Handy–Bessis bounds for a planar rotor in the potential cos φ + 3 cos 2φ − 10 sin 2φ − sin 3φ

A planar rotor has H = n² + V in units of its rotational constant, with V = cos φ + 3 cos 2φ − 10 sin 2φ − sin 3φ and n = −i d/dφ on functions of period 2π. V has a local minimum of −10.7 at φ ≈ −2.16; a local minimum of −10.2 at φ ≈ 0.886; a local maximum of 8.74 at φ ≈ 2.45; a local maximum of 12.2 at φ ≈ −0.608. Bound the lowest level, E₀.

Bounds, including derived ones, are rounded outwards (lower ones down, upper ones up). Widths come from the printed numbers.

The lowest state has no node, so cₜ = ∫ψ cos tφ dφ and sₜ = ∫ψ sin tφ dφ are the moments of a positive measure. For a test function h, (H − E)h = R with
  R = −h″ + (cos φ + 3 cos 2φ − 10 sin 2φ − sin 3φ − E)h.
At E = E₀, ∫Rψ dφ = 0. Taking h = cos tφ and sin tφ gives
  1.5cₜ₊₂ + 0.5cₜ₊₁ + [t² − E]cₜ + 0.5cₜ₋₁ + 1.5cₜ₋₂ − 0.5sₜ₊₃ − 5sₜ₊₂ + 5sₜ₋₂ + 0.5sₜ₋₃ = 0
  0.5cₜ₊₃ + 5cₜ₊₂ − 5cₜ₋₂ − 0.5cₜ₋₃ + 1.5sₜ₊₂ + 0.5sₜ₊₁ + [t² − E]sₜ + 0.5sₜ₋₁ + 1.5sₜ₋₂ = 0
With c₀ = 1, in terms of E, c₁, s₁, c₂, s₂ and c₃,
  s₃ = −E + c₁ + 3c₂ − 10s₂
  c₄ = 3E + 7c₁ + s₁ + 2Es₁ − 8c₂ + 29s₂ − 10c₃
  s₄ = 1 + 10E − 5c₁ − 2Ec₁ − 10s₁ − 29c₂ + 99s₂ + 3c₃
  c₅ = 7 − 59E − 55c₁ + 6Ec₁ + 19s₁ − 20Es₁ + 164c₂ − 585s₂ + 2Es₂ + 91c₃
  s₅ = −7 − 91E + 72c₁ + 20Ec₁ + 102s₁ + 6Es₁ + 274c₂ − 2Ec₂ − 903s₂ − 59c₃

Their Toeplitz matrix must be positive. Where that fails, some h has R > 0, which the integral above forbids at E₀. At E = −8.8,
  h = 150 + 40 cos φ + 70 sin φ − 40 cos 2φ + 100 sin 2φ + cos 3φ
  h″ = −40 cos φ − 70 sin φ + 160 cos 2φ − 400 sin 2φ − 9 cos 3φ
  R = 780 + 183.5 cos φ + 456 sin φ − 76.5 cos 2φ − 205 sin 2φ + 407.8 cos 3φ − 195 sin 3φ + 475.5 cos 4φ + 330 sin 4φ + 51.5 cos 5φ + 15 sin 5φ − 0.5 sin 6φ
R is positive, with minimum 12 at φ ≈ −2.16. As h > 0 too, the local energy E + R/h exceeds E, and E₀ > −8.8 (Barta).
The table has the best bounds found as more moments are used, each with an exactly checked h. Diagonalization guides the search for E. The interval's width is relative to the first excitation energy, E₁ − E₀ ≈ 0.730.

moments up to | matrix size | E₀ | width | seconds
harmonic 4 | 5 | [−10.54, 9.23] | 27 | 0.04
harmonic 6 | 7 | [−8.60, 0.10] | 12 | 0.04
harmonic 8 | 9 | [−6.86, −5.31] | 2.1 | 0.06
harmonic 10 | 11 | [−6.537, −6.499] | 0.052 | 0.09
harmonic 12 | 13 | [−6.5178, −6.5154] | 0.0033 | 0.1
harmonic 14 | 15 | [−6.51666, −6.51654] | 1.6×10⁻⁴ | 0.2
harmonic 16 | 17 | [−6.5166008, −6.5165971] | 5.1×10⁻⁶ | 0.2
harmonic 20 | 21 | [−6.516598932, −6.516598929] | 4.1×10⁻⁹ | 0.5

Let E* be the lowest level for V = cos φ + 3 cos 2φ − 10 sin 2φ − 0.5 sin 3φ. With test functions h,
  R = −h″ + (cos φ + 3 cos 2φ − 10 sin 2φ − 0.5 sin 3φ − E)h
  1.5cₜ₊₂ + 0.5cₜ₊₁ + [t² − E]cₜ + 0.5cₜ₋₁ + 1.5cₜ₋₂ − 0.25sₜ₊₃ − 5sₜ₊₂ + 5sₜ₋₂ + 0.25sₜ₋₃ = 0
  0.25cₜ₊₃ + 5cₜ₊₂ − 5cₜ₋₂ − 0.25cₜ₋₃ + 1.5sₜ₊₂ + 0.5sₜ₊₁ + [t² − E]sₜ + 0.5sₜ₋₁ + 1.5sₜ₋₂ = 0
  s₃ = −2E + 2c₁ + 6c₂ − 20s₂
  c₄ = 12E + 8c₁ + 2s₁ + 4Es₁ − 35c₂ + 118s₂ − 20c₃
  s₄ = 2 + 40E − 30c₁ − 4Ec₁ − 20s₁ − 118c₂ + 399s₂ + 6c₃
At E = −9,
  h = 150 + 70 cos φ + 80 sin φ + 100 sin 2φ + cos 3φ
  h″ = −70 cos φ − 80 sin φ − 400 sin 2φ − 9 cos 3φ
  R = 885 + 531.5 cos φ + 385 sin φ + 465.5 cos 2φ − 177.5 sin 2φ + 523 cos 3φ − 255 sin 3φ + 520.5 cos 4φ + 132.5 sin 4φ + 26.5 cos 5φ − 5 sin 5φ − 0.25 sin 6φ
R is positive, with minimum 18 at φ ≈ −2.17. Also h > 0, so E* > −9.
Moments up to harmonic 20 put E* in [−6.601103056, −6.601103054], and E* − E₀ in [−0.084504127, −0.084504122].